Quantum bond vibrations in a C₁₆H₁₂ skeleton with one five-membered ring, one six-membered ring and one seven-membered ring

In a Su–Schrieffer–Heeger model without Coulomb terms, 16 π electrons in all, each of spin ½, move on 16 carbon atoms, bonded along 1–2–3–4–5–6–7–8–9–10–11–1, 4–9, 6–12–13–14–15–16–12. The one-electron matrix h has −t on each of the 18 bonds, and each t is the coordinate of its own untruncated oscillator, with the potential (t − 1)²/κ and the quantum ω. In units of an unstrained bond's hopping, κ = 0.5 and ω = 0.1. Enclose the ground energy E, counted from the free oscillators' zero-point energy.

Bounds are rounded outwards (lower ones down, upper ones up), and both terms of a bond's energy are rounded so as to lower it. The tables' gaps come from the printed numbers.

At t = 1, det(x + h) = (x² + x − 1)(x¹⁴ − x¹³ − 16x¹² + 15x¹¹ + 98x¹⁰ − 85x⁹ − 291x⁸ + 228x⁷ + 438x⁶ − 294x⁵ − 320x⁴ + 164x³ + 97x² − 27x − 9). The occupied Hückel levels are −2.381, −2.109, −1.676, −1.420, −1.256, −0.859, −0.618, −0.484, which before rounding give −21.605. A Lewis structure that doubles 1–11, 2–3, 4–5, 6–12, 7–8, 9–10, 13–14, 15–16, at t = 1.5, gives E ≤ −8·2.5 = −20.

At any geometry the electrons' energy is at least −tr|X|, with X = h − μ, and tr|X| ≤ tr(A + XA⁻¹X)/2 for every matrix A > 0. That is quadratic in the t's, so H lies above a set of softened harmonic oscillators. For μ = 0 and a diagonal A, each atom adds −A/2. A bond gains −ct², with c the mean of 1/A on its two atoms, and its ground energy is −c/(1 − κc) + (ω/2)(√(1 − κc) − 1).
A = 2, as in McClelland's bound, gives E ≥ −16·1 − 18(0.6667 + 0.0067) = −28.1212. Better, take A = 1.9 on the twelve atoms with two bonds and 2.3 on the four atoms with three bonds:
eight bonds of type 2–2: c = 10/19, 1 − κc = 14/19, energy −0.7143 − 0.0071
eight bonds of type 2–3: c = 210/437, 1 − κc = 332/437, energy −0.6326 − 0.0065
two bonds of type 3–3: c = 10/23, 1 − κc = 18/23, energy −0.5556 − 0.0058
So E ≥ −(12·1.9 + 4·2.3)/2 − 8·0.7214 − 8·0.6391 − 2·0.5614 = −28.0068.

From above, relaxing the bonds to t = 1 + κp, with p the bond order, moves the levels to −3.06, −2.73, −2.22, −1.87, −1.60, −1.16, −0.84, −0.63, at an elastic cost of 3.306. From the unrounded levels, that determinant gives E ≤ −24.905, and mixing in states with one phonon and one electron–hole pair gives E ≤ −24.951 (40 ms). The unrounded levels' HOMO–LUMO gap goes from 0.723 to 0.959. The tables give upper minus lower bound relative to the upper bound's gain over Hückel, here 3.346. The choice A = |X|, with μ at the Fermi level, makes the inequality exact at one geometry. At the relaxed one its diagonal is 1.68, 1.74, 1.64, 2.04, 1.64, 2.03, 1.71, 1.72, 2.01, 1.64, 1.74, 1.95, 1.65, 1.69, 1.69, 1.65. The first two rows are worked above, and each later bound is a separate certificate with a full matrix A.
A | E ≥ | gap
a number | −28.1212 | 95%
by number of bonds | −28.0068 | 91%
|X| with every t ≈ 1.30 | −25.146 | 5.8%
|X| at the relaxed geometry | −25.112 | 4.8%
optimized (40 ms) | −25.107 | 4.7%

At the relaxed geometry the comparison potential touches the true one and is convex, so for classical nuclei that geometry is the global minimum (to 10⁻⁶ in energy). The optimized A leaves frequencies of 0.67 to 0.88 times ω. Against the determinant it loses 0.202, 1.8% of that in the potential's minimum and 98.2% in zero-point energy, while the phonon admixture gains 0.046. Uncertified:
bonds | Hückel p | relaxed t | mean t in the lower bound
1–2, 14–15 | 0.62 | 1.31 | 1.30
1–11 | 0.64 | 1.32 | 1.32
2–3 | 0.68 | 1.35 | 1.35
3–4 | 0.54 | 1.27 | 1.26
4–5 | 0.59 | 1.29 | 1.29
4–9 | 0.48 | 1.24 | 1.24
5–6 | 0.65 | 1.33 | 1.33
6–7 | 0.54 | 1.26 | 1.26
6–12 | 0.41 | 1.20 | 1.20
7–8 | 0.74 | 1.38 | 1.37
8–9 | 0.55 | 1.26 | 1.27
9–10 | 0.57 | 1.29 | 1.28
10–11 | 0.66 | 1.33 | 1.33
12–13, 12–16 | 0.58 | 1.29 | 1.29
13–14, 15–16 | 0.68 | 1.34 | 1.34

one change | range of relaxed t | E ≥, relaxed A | E ≥, optimized A | E ≤ | gap
ω = 0.03 | as above | −24.968 | −24.967 | −24.919 | 1.4%
ω = 0.3 | as above | −25.524 | −25.491 | −25.030 | 13%
ω = 0.5 | as above | −25.936 | −25.854 | −25.096 | 22%
ω = 1 | as above | −26.967 | −26.702 | −25.227 | 41%
κ = 0.1 | 1.04 to 1.07 | −22.310 | −22.310 | −22.275 | 5.2%
κ = 0.2 | 1.08 to 1.15 | −23.013 | −23.012 | −22.945 | 5.0%
κ = 0.3 | 1.12 to 1.22 | −23.714 | −23.712 | −23.614 | 4.9%
κ = 1.2 | 1.44 to 1.94 | unstable | −29.972 | −29.625 | 4.3%
κ = 1.5 | 1.54 to 2.20 | unstable | −32.073 | −31.629 | 4.4%